Lower bounds from spin-reflection positivity for a C₇H₇ radical with one square in the Pariser–Parr–Pople model

The molecule is C₇H₇, with the SMILES [CH2]C=CC1=CC=C1. Its seven carbons, numbered in that order, have one π orbital each, and the seven bonds are 1–2–…–7 and 4–7. The Hamiltonian is H = −t Σ hᵢⱼ + U Σ nᵢ↑nᵢ↓ + Σ Vᵢⱼ(nᵢ − 1)(nⱼ − 1), where hᵢⱼ = Σσ (c†ᵢσ cⱼσ + h.c.) hops along a bond. Here t = 2.4 eV and U = 8 eV. The geometry is idealized as flat, with bonds of 1.4 Å, regular rings, radial bonds from the rings and 120° angles in the chains; 1–2–3–4 and 2–3–4–7 are trans. The last sum has each pair of atoms once. At r Å apart, Vᵢⱼ is the screened form U/(2√(1 + 0.6117r²)) rounded to 0.01 eV, which at the shortest distances gives 2.70 eV at 1.40 Å, 2.17 eV at 1.98 Å and 1.87 eV at 2.42 Å.

E(M) is the lowest energy of this finite lattice model with seven π electrons and Sᶻ = M, that is, with total spin at least M. We certify these energies and the spin gap.

Bounds are rounded outwards (lower ones down, upper ones up), unless marked ≈. Differences and percentages come from the printed numbers, and errors marked < are rounded up.

Atoms 1, 3, 5 and 7 form one sublattice, against three in the other, and we start from half the difference, M = 1/2. Exchange particles and holes for the down spins, with a sign on one sublattice. A state becomes a 35×35 matrix W, indexed by the occupations a of four up electrons and b of four down holes. H acts as L(W) = TW + WT + D∘W, where T is the spinless hopping, ∘ multiplies entries, and D(a, b) = ½Σᵢⱼ Vᵢⱼ(aᵢ − bᵢ)(aⱼ − bⱼ) with Vᵢᵢ = 8 eV. Moving one electron from atom 1 to 2 costs D = 8 − 2.7 = 5.3 eV. The matrix V has no eigenvalue below 4.66 eV, so the cross term −a·Vb is minus a Gram matrix.

Replacing a Hermitian W by |W| can't raise that term and changes no other, so some lowest state has W₀ ⪰ 0 (Lieb). If W ≻ 0 and L(W) ⪰ eW, then E(1/2) tr(W₀W) = tr(W₀L(W)) ≥ e tr(W₀W). This matrix form of Barta's bound needs only 35×35 factorizations for 1,225 amplitudes. The Hückel levels are ±5.253, ±3.394, ±1.096 and 0 eV. W = 1 has L(W) = 2T, so the lowest four give e ≈ 2×(−9.743) = −19.486 eV. The best determinant found gives −11.23658 eV and a converged Lanczos vector −12.34949 eV. Errors below are measured from the latter, as shares of the correlation energy between the two, 1.11291 eV.

The matrix exp(−βT) is a projected spin-density-wave state, and multiplying its entries by exp(−gD), a Jastrow factor, keeps it positive (β and g are in 1/eV). With tr W² = 1 and δ = 10⁻⁷ added to the diagonal, the largest e and the Rayleigh quotient bracket E(1/2) (a dash is below −100):

β | g = 0 | g = 0.02 | g = 0.05 | g = 0.07 | g = 0.1
0.2 | [−14.0, −10.6] | [−14.1, −10.2] | [−14.6, −9.5] | [−14.9, −9.0] | [−15.4, −8.1]
0.4 | [–, −11.51] | [−35, −11.74] | [−13.22, −11.77] | [−13.22, −11.59] | [−13.8, −11.0]
0.5 | [–, −11.35] | [−53, −11.74] | [−15.8, −11.98] | [−12.92, −11.93] | [−13.4, −11.58]
1 | [–, −10.7] | [−95, −11.36] | [−31, −11.96] | [−22.1, −12.14] | [−18.0, −12.10]
2 | [–, −10.5] | [–, −11.1] | [−52, −11.81] | [−40, −12.04] | [−31, −12.09]
5 | [–, −10.4] | [–, −11.1] | [−78, −11.75] | [−57, −11.99] | [−40, −12.06]

The best lower bound here, at β = 0.5 and g = 0.07, errs by 51%, and the best upper bound, at β = 1 and g = 0.07, by 19%. The latter state's own lower bound is worse than that of W = 1. Lanczos vectors grown from W = 1 needn't be positive, so δ is tuned for their lower bounds.

steps | least eigenvalue of W | δ | E(1/2) ≥ | error | E(1/2) ≤ | error
4 | −0.02 | 0.1 | −13.82 | 132% | −11.379 | 87%
8 | −0.001 | 0.1 | −13.67 | 119% | −12.221 | 12%
12 | −0.002 | 0.01 | −13.33 | 88% | −12.3418 | 0.69%
16 | 2×10⁻⁴ | 0.003 | −12.52 | 15% | −12.34926 | 0.021%
24 | 3×10⁻⁴ | 10⁻⁴ | −12.366 | 1.5% | −12.34949 | <0.0009%

After 63 Lanczos steps, W's eigenvalues begin 0.901, 0.292, 0.180, 0.172 and 0.115. With δ = 10⁻⁷ it proves −12.34950 ≤ E(1/2) ≤ −12.34949 eV, in 0.04 s. Other sectors go the same way.

M | size of W | free electrons | E(M) ≥ | E(M) ≤ | E(M) − E(M − 1)
1/2 | 35 | −19.486 | −12.3495 | −12.3494 | –
3/2 | 21 | −17.294 | −10.9223 | −10.9222 | [1.4271, 1.4273]
5/2 | 7 | −10.506 | −6.7098 | −6.7097 | [4.2124, 4.2126]
7/2 | 1 | 0.000 | 0.0000 | 0.0000 | [6.7097, 6.7098]

So the ground state is a doublet, and the lowest state of higher spin is 1.4271 to 1.4273 eV above it, against 2.192 eV for free electrons.